Temple and Schur bounds for Cr₃Mn as a butterfly

Sites 1, 2, 4 are Cr³⁺ (s = 3/2); site 3 is Mn²⁺ (s = 5/2). H = Σ J Sᵢ·Sⱼ over 5 bonds (model values, cm⁻¹):
J = 16 on 1–4, 2–4
J = 6 on 1–2
J = 5 on 2–3
J = 4 on 1–3
Bound E(S), the lowest energy of total spin S, and find the ground state's spin.

Bounds are rounded outwards (lower ones down, upper ones up), and the terms of Schur's sum are rounded up. Errors and differences come from the printed numbers.

With S(…) summing spins, H is H₀ = 6 S₁·S₂ + 16 S(1,2)·S₄ + 4 S(1,2,4)·S₃ plus V = S₂·S₃ − 4 S₃·S₄. If S(1,2) and S(1,2,4) have spins a and b, H₀ has Kambe's levels ε = −5 a(a+1) + 6 b(b+1) + 2 S(S+1) − 70. Piece by piece,
  S₂·S₃ ≥ −(3/2)×(5/2 + 1) = −5.25
  −4 S₃·S₄ ≥ −4×(5/2)×(3/2) = −15
So V ≥ −5.25 − 15 = −20.25.

By Weyl, a sector's nth level is at least its nth ε − 20.25; ρ is this bound for n = 2. Its first Kambe state has ⟨H⟩ = η ≥ E, where each bond of V adds J × projection factors × the dot product of the groups it joins. V's squared elements w to other states follow from 6j symbols, and only nonzero ones are listed. Temple gives E ≥ η − Σw/(ρ − η) if η < ρ. The Schur complement gives E ≥ L if L < ρ and Σ w/(ε − 20.25 − L) ≤ η − L.

S = 1, 9 multiplets: (a, b) = (3, 3/2) at ε = −103.5, (2, 3/2) at −73.5, (3, 5/2) at −73.5, (1, 3/2) at −53.5, …
  η = −103.5 + 1×(4/5)×(−21/4) − 4×(−3/5)×(−21/4) = −120.3, and ρ = −93.75.
  To (2, 3/2) at −73.5: w = 3087/2000 = 1.5435
  To (3, 5/2) at −73.5: w = (1 + 2×4)²×14/25 = 45.36
  To (2, 5/2) at −43.5: w = 7/500 = 0.014
  Temple: E ≥ −120.3 − 46.9175/26.55 ≥ −122.07.
  Schur: L = −121.97 works, as 1.5435/28.22 + 45.36/28.22 + 0.014/58.22 ≤ 0.055 + 1.608 + 0.001 = 1.664 ≤ 1.67.

S = 2, 12 multiplets: (a, b) = (3, 3/2) at ε = −95.5, (2, 1/2) at −83.5, (2, 3/2) at −65.5, (3, 5/2) at −65.5, …
  η = −95.5 + 1×(4/5)×(−13/4) − 4×(−3/5)×(−13/4) = −105.9, and ρ = −103.75.
  To (2, 1/2) at −83.5: w = 49/20 = 2.45
  To (2, 3/2) at −65.5: w = 1183/2000 = 0.5915
  To (3, 5/2) at −65.5: w = (1 + 2×4)²×36/25 = 116.64
  To (2, 5/2) at −35.5: w = 9/250 = 0.036
  Temple: E ≥ −105.9 − 119.7175/2.15 ≥ −161.59, worse than Weyl's −115.75.
  Schur: L = −110.91 works, as 2.45/7.16 + 0.5915/25.16 + 116.64/25.16 + 0.036/55.16 ≤ 0.343 + 0.024 + 4.636 + 0.001 = 5.004 ≤ 5.01.

Diagonalization certifies −121.34279 ≤ E(1) ≤ −121.34278. Errors from that upper end, relative to η − E ≈ −120.3 + 121.34278 = 1.04278, with Schur and Ritz keeping the lowest Kambe states exactly:
  Weyl: ≥ −123.75 (231%)
  Temple: ≥ −122.07 (70%)
  1 state: ≥ −121.97 (60%), ≤ −120.3 (100%)
  3 states: ≥ −121.3467 (0.38%), ≤ −121.3336 (0.88%)
  6 states: ≥ −121.3456 (0.27%), ≤ −121.3357 (0.68%)
  8 states: ≥ −121.34280 (<0.01%), ≤ −121.34277 (<0.01%)
Second-order perturbation theory, −120.3 − 1.5435/30 − 45.36/30 − 0.014/60 ≈ −121.86, is too low by 50% of η − E.

For other spins Weyl gives E(3) ≥ −103.75 from (3, 3/2), E(0) ≥ −97.75 from (3, 5/2), E(4) ≥ −87.75 from (3, 3/2), and no less for the rest. So S = 1 is lowest, by between −110.91 + 121.34278 = 10.43278 and −105.9 + 121.34279 = 15.44279 cm⁻¹.